Stability against breakup of a negative biexciton with hole masses 1.5 and 1 and electron masses 5, 3 and 1.5

Five point charges move in continuous three-dimensional space, with H = Σ pᵢ²/2mᵢ + Σᵢ<ⱼ qᵢqⱼ/rᵢⱼ and ħ = 1. Particles 1 to 5 have charges −1, −1, +1, −1, +1 and masses 5, 3, 1.5, 1.5, 1. E is the bottom of the spectrum, at zero total momentum. Labels such as 13 name groups of particles. Is there a bound state, and by how much?

All bounds are rounded outwards (lower ones down, upper ones up). Percentages come from the printed numbers and, except the first trial function's, are rounded down.

By the HVZ theorem the continuum starts at the lowest breakup into two fragments. A trial energy proves binding only against lower bounds on those. A fragment with no attraction counts as 0, and a pair with attraction −g/r and ν = 1/mᵢ + 1/mⱼ has −g²/(2ν). Triples are bounded below by a verified local energy (Barta) or by their pairs, and quadruples by a splitting into triples. Upper bounds come from Gaussians or from their own breakups. Rounded outwards:
13: g = 1, ν = 13/15, energy [−0.57693, −0.57692]
15: g = 1, ν = 1.2, energy [−0.41667, −0.41666]
23: g = 1, ν = 1, energy −0.5
25: g = 1, ν = 4/3, energy −0.375
34: g = 1, ν = 4/3, energy −0.375
45: g = 1, ν = 5/3, energy −0.3
123: [−0.58727, −0.58383], at least 1.1% below its pair 13
125: [−0.43132, −0.42895], at least 2.9% below its pair 15
134: [−0.57780, −0.57692], not shown to be below its pair 13
135: [−0.57788, −0.57692], not shown to be below its pair 13
145: [−0.41758, −0.41666], not shown to be below its pair 15
234: [−0.50092, −0.50000], not shown to be below its pair 23
235: [−0.50085, −0.50000], not shown to be below its pair 23
245: [−0.37725, −0.37521], at least 0.056% below its pair 25
345: [−0.37618, −0.37500], not shown to be below its pair 34
1234: [−0.73669, −0.58383]
1235: [−1.11999, −0.97830]
1245: [−0.56354, −0.42895]
1345: [−0.98898, −0.88173]
2345: [−0.90795, −0.80855]

The breakups are:
fragments | their charges | energy
1235 + 4 | 0, −1 | [−1.11999, −0.97830]
245 + 13 | −1, 0 | [−0.95418, −0.95213]
134 + 25 | −1, 0 | [−0.95280, −0.95192]
234 + 15 | −1, 0 | [−0.91759, −0.91666]
145 + 23 | −1, 0 | [−0.91758, −0.91666]
123 + 45 | −1, 0 | [−0.88727, −0.88383]
1345 + 2 | 0, −1 | [−0.98898, −0.88173]
2345 + 1 | 0, −1 | [−0.90795, −0.80855]
125 + 34 | −1, 0 | [−0.80632, −0.80395]
1234 + 5 | −2, +1 | [−0.73669, −0.58383]
135 + 24 | +1, −2 | [−0.57788, −0.57692]
235 + 14 | +1, −2 | [−0.50085, −0.50000]
1245 + 3 | −2, +1 | [−0.56354, −0.42895]
345 + 12 | +1, −2 | [−0.37618, −0.37500]
124 + 35 | −3, +2 | 0
The threshold is in [−1.11999, −0.97830].

A first trial function is exp(−Σ aᵢⱼrᵢⱼ²), with a₁₃ = 0.38, a₁₅ = 0.0013, a₂₃ = 0.0019, a₂₅ = 0.16, a₃₄ = 0.0011, a₄₅ = 6.9×10⁻⁴ and the rest zero. Its kinetic energy is (3/2)Σaν ≈ (3/2)(0.38 × 13/15 + 0.0013 × 1.2 + 0.0019 × 1 + 0.16 × 4/3 + 0.0011 × 4/3 + 6.9×10⁻⁴ × 5/3) ≈ 0.823. Each ⟨1/r⟩ is √(8/(πΩ)), where Ω is the pair's resistance in a network of conductances aᵢⱼ: Ω₁₂ = 278.4, Ω₁₃ = 2.626, Ω₁₄ = 601.9, Ω₁₅ = 278.7, Ω₂₃ = 277.7, Ω₂₄ = 665.8, Ω₂₅ = 6.215, Ω₃₄ = 600.0, Ω₃₅ = 278.0, Ω₄₅ = 663.6. The potential energy is 0.09564 − 0.9847 + 0.06504 − 0.09559 − 0.09576 + 0.06184 − 0.6401 − 0.06515 + 0.09571 − 0.06195 ≈ −1.625. The total, about −0.802, is 28% short of −1.11999.

Sums of such Gaussians, with every aᵢⱼ locally optimized as a random search adds terms, under a growing cap on their widths, give in ball arithmetic the upper bounds U. Margins are relative, and rounded down.
Gaussians | U | margin below −1.11999 | below −0.97830 (no proof) | seconds
1 | −0.802 | −28.4% | −18.1% | 0.08
4 | −0.929 | −17.1% | −5.04% | 0.4
12 | −0.948 | −15.4% | −3.10% | 1.2
35 | −0.97473 | −13.0% | −0.365% | 2.5
100 | −0.97836 | −12.7% | 0.00613% | 5.7
300 | −0.97871 | −12.7% | 0.0419% | 28

The best U is 4.1×10⁻⁴ below the fragments' own upper bound, but two upper bounds prove nothing. Binding stays unproved until 1235 + 4 and 1345 + 2 can be shown to lie above −0.97871. A separate splitting of H into triples gives E ≥ −1.4964, so the binding energy is at most 0.519.

In the last trial state (⟨1/r⟩ is rounded so as to raise the energy, and ⟨r⟩ is uncertified):
pairs | qᵢqⱼ | ⟨1/r⟩ | ⟨r⟩ | ⟨r⟩ of the pair alone
12 | +1 | 0.44821 | 2.86 | –
13 | −1 | 0.92974 | 1.74 | 1.30
14 | +1 | 0.0047251 | 270 | –
15 | −1 | 0.58398 | 2.71 | 1.80
23 | −1 | 0.66115 | 2.49 | 1.50
24 | +1 | 0.0047249 | 270 | –
25 | −1 | 0.64534 | 2.33 | 2.00
34 | −1 | 0.0047250 | 270 | 2.00
35 | +1 | 0.41458 | 3.21 | –
45 | −1 | 0.0047252 | 270 | 2.50